Ground-state energy of soft matter in the plane with the flat-topped repulsion exp(−(r/0.9)⁶)

Identical classical particles lie in the plane at mean density 1, with the pair energy v(r) = exp(−(r/0.9)⁶). They may coincide. Bound e₀, the infimum of the energy per particle e over all periodic configurations, with any cell and any number of particles in it.

Bounds are rounded outwards (lower ones down, upper ones up) after allowing for numerical error, which can move even a round value. Unless stated otherwise, gaps come from the printed bounds, and shares of the gap are rounded so that they add up.

Poisson summation gives, for any smooth and rapidly falling radial h,
e = [ĥ(0) − h(0)]/2 + ½ Σ n (v − h)(r) + ½ Σ m ĥ(k),
where n is the mean number of partners at distance r, m ≥ 0 is the Bragg intensity at |k| > 0 (1 for each reciprocal vector of a lattice), and transforms use exp(−2πik·x). The first term is Cohn and Kumar's bound if h ≤ v and ĥ ≥ 0. Numerically v̂(0) = 2.272, and v̂ dips to −0.20 at k = 0.93, so h = v isn't allowed. The triangular crystal has its first Bragg shell at 1.075, and putting that at the dip would take (1.075/0.93)² = 1.3 particles per site.

The best trial crystal from a wider scan, and four of its rivals, with each pair on a site costing v(0) = 1. Both v and e use the unrounded r, and e covers all shells, with the tail bounded.
crystal | per site | first three r (n) on other sites | v(r) | e, at most
triangular | 1 | 1.075 (6), 1.861 (6), 2.149 (6) | 0.0552, <10⁻¹², <10⁻¹² | 0.1656
square | 1 | 1 (4), 1.414 (4), 2 (4) | 0.152, 2.90×10⁻⁷, <10⁻¹² | 0.305
triangular | 2 | 1.52 (12), 2.632 (12), 3.039 (12) | 8.6×10⁻¹¹, <10⁻¹², <10⁻¹² | 0.501
square | 2 | 1.414 (8), 2 (8), 2.828 (8) | 2.90×10⁻⁷, <10⁻¹², <10⁻¹² | 0.501
kagome | 2 | 1.316 (8), 2.28 (8), 2.632 (12) | 5.67×10⁻⁵, <10⁻¹², <10⁻¹² | 0.501
Thick alternating slabs of two crystals do better: triangular with 2 per site (volume 0.6 per particle, e ≤ 0.5402) and triangular with 1 per site (volume 1.05 per particle, e ≤ 0.1049). The lever rule gives them 1/9 and 8/9 of the particles, so e₀ ≤ 0.1533.

A certificate of degree 3. With x = 0.8πr² and y = πk²/0.8, the transform takes x, x², x³ times e⁻ˣ to 1 − y, 2 − 4y + y², 6 − 18y + 9y² − y³ times 0.8^(−1) e⁻ʸ. So
h = (0.999 + 0.115x + 0.117x² − 0.0632x³) e⁻ˣ has
ĥ = 0.8^(−1) (0.9688 + 0.5546y − 0.4518y² + 0.0632y³) e⁻ʸ.
Interval arithmetic proves h ≤ v and ĥ ≥ 0. It's nearly tight at r = 0 (v = 1.000, h = 0.9990), r = 1.14 (v = 0.01608, h = 0.01604) and k = 1.03 (ĥ = 0.00015). With ĥ(0) = 1.2110 it gives e₀ ≥ 0.106.

Higher degrees, verified in the same way, with the best of five widths. Gaps are relative to the upper bound. The shells (uncertified) are the first with a weight over 0.001 in the relaxed optimum, the cheapest n, m ≥ 0 that obey Poisson's formula to that degree. No configuration need have them.
degree | x/πr² | r (n) | k (m) | lower bound | gap | seconds (for that width)
3 | 0.8 | 0 (0.11), 1.145 (7.04) | 1.031 (6.37) | 0.1067 | 30% | 0.05
7 | 0.8 | 0 (0.13), 1.146 (6.85), 2.051 (10.8) | 1.01 (6.03), 1.813 (9.98) | 0.1157 | 25% | 0.08
15 | 0.8 | 0 (0.14), 1.146 (6.82), 1.987 (6.98) | 1.008 (6), 1.748 (6.16) | 0.1167 | 24% | 0.1
27 | 1.2 | 0 (0.14), 1.146 (6.82), 1.985 (6.82) | 1.008 (6), 1.745 (6) | 0.1167 | 24% | 0.1
Degree 41 gave no better verified bound. So 0.1167 ≤ e₀ ≤ 0.1533.

The gap, from unrounded values, shell by shell in the best trial state (within a slab, m is multiplied by its density):
crystal, per site | shell | n or m | share of gap
triangular, 2 | r = 0 | 1 | under 0.1%
triangular, 2 | r = 1.177 | 12 | 2.8%
triangular, 2 | k = 0.981 | 10 | 0.8%
triangular, 2 | k = 1.699 | 10 | under 0.1%
triangular, 1 | r = 1.101 | 6 | 35.1%
triangular, 1 | r = 1.907 | 6 | 0.7%
triangular, 1 | k = 1.049 | 5.71 | 6.3%
triangular, 1 | k = 1.816 | 5.71 | 0.2%
The density difference between the slabs, which is intensity near k = 0, supplies 53.7%. Farther shells supply 0.4%.

The last h also proves e₀ ≥ 0.6167ρ − 0.5 at every density ρ. If no two particles are closer than r₀, h ≤ v is only needed beyond it, and degree 41 gives e ≥ 0.1233 for r₀ = 0.2, e ≥ 0.1316 for r₀ = 0.3 and e ≥ 0.1536 for r₀ = 0.5. So no configuration that keeps all particles 0.5 apart can reach e₀.

The relaxed optimum ignores that particles are indivisible. Its shells, unrounded, give the count X in a random disc of area 1.2 the variance 0.116, but an integer with that mean has at least 0.16. Averaging (X − 1)(X − 2) ≥ 0 gives Yamada's condition Σ n γ(r) ≥ 0.4, where γ is the overlap of two such windows, which ends at r = 1.236. So h + λγ ≤ v adds 0.2λ to the bound. With λ ≈ 0.79 and a new h of degree 27, 0.1329 ≤ e₀ ≤ 0.1533, which closes 44% of the gap. The first shells move to r (n) = 0 (0.14), 1.134 (6.84), 1.963 (6.84), 2.267 (6.84).